Partition function of an Ising spin glass on the Möbius–Kantor graph

Spins σ = ±1 on sites a to p have H = −ΣJσσ′ over 24 bonds.
J = 1: ap, bc, bm, cd, ch, de, ej, fg, gh, gl, hi, ij, in, jk, kl, kp, lm, mn, no, op
J = −1: ab, af, do, ef
Bound ln Z at kT = 2.

Bounds are rounded outwards (lower ones down, upper ones up), and the gaps between them come from the printed numbers.

As a trial state, keep only the tree af, ap, bc, cd, ch, ej, gl, hi, ij, in, jk, kp, lm, mn, op. Correlations multiply along it, with t = tanh(1/2) = 0.4621, so the other bonds' J⟨σσ⟩ are: ab via pkjihc, −t⁷; bm via chin, t⁵; de via chij, t⁵; do via chijkp, −t⁷; ef via jkpa, t⁵; fg via apkjinml, −t⁹; gh via lmni, t⁵; kl via jinm, t⁵; no via ijkp, t⁵. Gibbs–Bogoliubov adds (6t⁵ − 2t⁷ − t⁹)/T to 16 ln 2 + 15 ln cosh(1/2), so ln Z ≥ 12.950. Retuning the tree's correlations gives 12.969, with in moving most, to 0.57.

If a random tree contains each bond with probability ρ, then H is the mean of tree models with couplings J/ρ, and convexity bounds ln Z from above. With the two trees
ab, af, bc, ch, de, ef, ej, fg, in, jk, kl, kp, lm, no, op
ap, bm, cd, ch, do, ef, fg, gh, gl, hi, ij, jk, mn, no, op
equally likely, ln Z ≤ 16 ln 2 + 9 ln cosh(1) + 6 ln cosh(1/2) ≤ 15.716. Over all 248,832 spanning trees, ρ is the effective resistance: 5/8 on every bond. That gives 15.452.

Any n sites can hold Σρ ≤ n − 1, and within that limit the best ρ evens out |J|/ρ. The densest part is the whole graph, with Σ|J| = 24 for 15 tree bonds. So ln Z ≤ 16 ln 2 + 15 ln cosh(4/5) ≤ 15.452, whatever the signs.

Splitting Z by the relative signs of some spins merges them into one, which feels the sum of their fields. Each line bounds one branch's ln Z with its own best ρ, after any constant ΣJσσ′/T among the merged spins.
a = c: field d − f + h + p; 15 ln 2 + 13 ln cosh(21/26) + ln cosh(1/2) ≤ 14.3638
a = −c: field −2b − d − f − h + p; 15 ln 2 + ln cosh(1) + 13 ln cosh(11/13) ≤ 15.0168
a = c = e: field 2d − 2f + h + j + p; 14 ln 2 + 2 ln cosh(1) + 10 ln cosh(17/20) + ln cosh(1/2) ≤ 13.9382
a = c = −e: field h − j + p; 14 ln 2 + 10 ln cosh(3/4) + 3 ln cosh(1/2) ≤ 12.6471
a = −c = e: field −2b − 2f − h + j + p; 14 ln 2 + 2 ln cosh(1) + 10 ln cosh(17/20) + ln cosh(1/2) ≤ 13.9382
a = −c = −e: field −2b − 2d − h − j + p; 14 ln 2 + 2 ln cosh(1) + 10 ln cosh(17/20) + ln cosh(1/2) ≤ 13.9382
a = c = e = i: field 2d − 2f + 2h + 2j + n + p; 13 ln 2 + 5 ln cosh(1) + 6 ln cosh(11/12) + ln cosh(1/2) ≤ 13.5310
a = c = e = −i: field 2d − 2f − n + p; 13 ln 2 + 2 ln cosh(1) + 3 ln cosh(5/6) + 4 ln cosh(3/4) + 3 ln cosh(1/2) ≤ 12.2115
a = c = −e = i: field 2h + n + p; 13 ln 2 + ln cosh(1) + 7 ln cosh(5/7) + 4 ln cosh(1/2) ≤ 11.5770
a = c = −e = −i: field −2j − n + p; 13 ln 2 + ln cosh(1) + 6 ln cosh(3/4) + 5 ln cosh(1/2) ≤ 11.5949
a = −c = e = i: field −2b − 2f + 2j + n + p; 13 ln 2 + 3 ln cosh(1) + 7 ln cosh(6/7) + 2 ln cosh(1/2) ≤ 12.8597
a = −c = e = −i: field −2b − 2f − 2h − n + p; 13 ln 2 + 4 ln cosh(1) + 6 ln cosh(5/6) + 2 ln cosh(1/2) ≤ 12.8655
a = −c = −e = i: field −2b − 2d + n + p; 13 ln 2 + 2 ln cosh(1) + 4 ln cosh(7/8) + 2 ln cosh(3/4) + 4 ln cosh(1/2) ≤ 12.2438
a = −c = −e = −i: field −2b − 2d − 2h − 2j − n + p; 13 ln 2 + 4 ln cosh(1) + 7 ln cosh(13/14) + ln cosh(1/2) ≤ 13.5296
The table sums Z over these branches and those of further splits, giving each its own retuned tree for the lower bound. The spins are picked greedily for the upper bound, in an untimed search. Gaps are relative to ln Z − 16 ln 2, which by enumeration is 2.871.
spins merged | ln Z ≥ | ln Z ≤ | gap | time
ac | 13.116 | 15.436 | 81% | 0.2 s
ace | 13.333 | 15.125 | 62% | 0.3 s
acei | 13.581 | 14.880 | 45% | 0.5 s
aceio | 13.781 | 14.436 | 23% | 0.6 s
aceiok | 13.833 | 14.420 | 20% | 1 s
aceiokg | 13.921 | 14.136 | 7.5% | 1 s
aceiokgm | 13.961 | 13.962 | 0.035% | 0.5 s

Of 24 rings of 6 bonds, 12 are frustrated. Enumeration gives the levels −18 (×8), −16 (×48), −14 (×168), −12 (×512), … and ln Z = 13.961. Bethe's choice ρ = 1 gives 13.973, which the bounds already show to be too high. At other temperatures, without branching, ln Z is bounded as follows.
T | tree ≥ | exact | reweighted ≤
8 | 11.20 | 11.28 | 11.39
4 | 11.55 | 11.83 | 12.26
1 | 19.98 | 20.97 | 25.30
1/2 | 37.48 | 38.19 | 48.72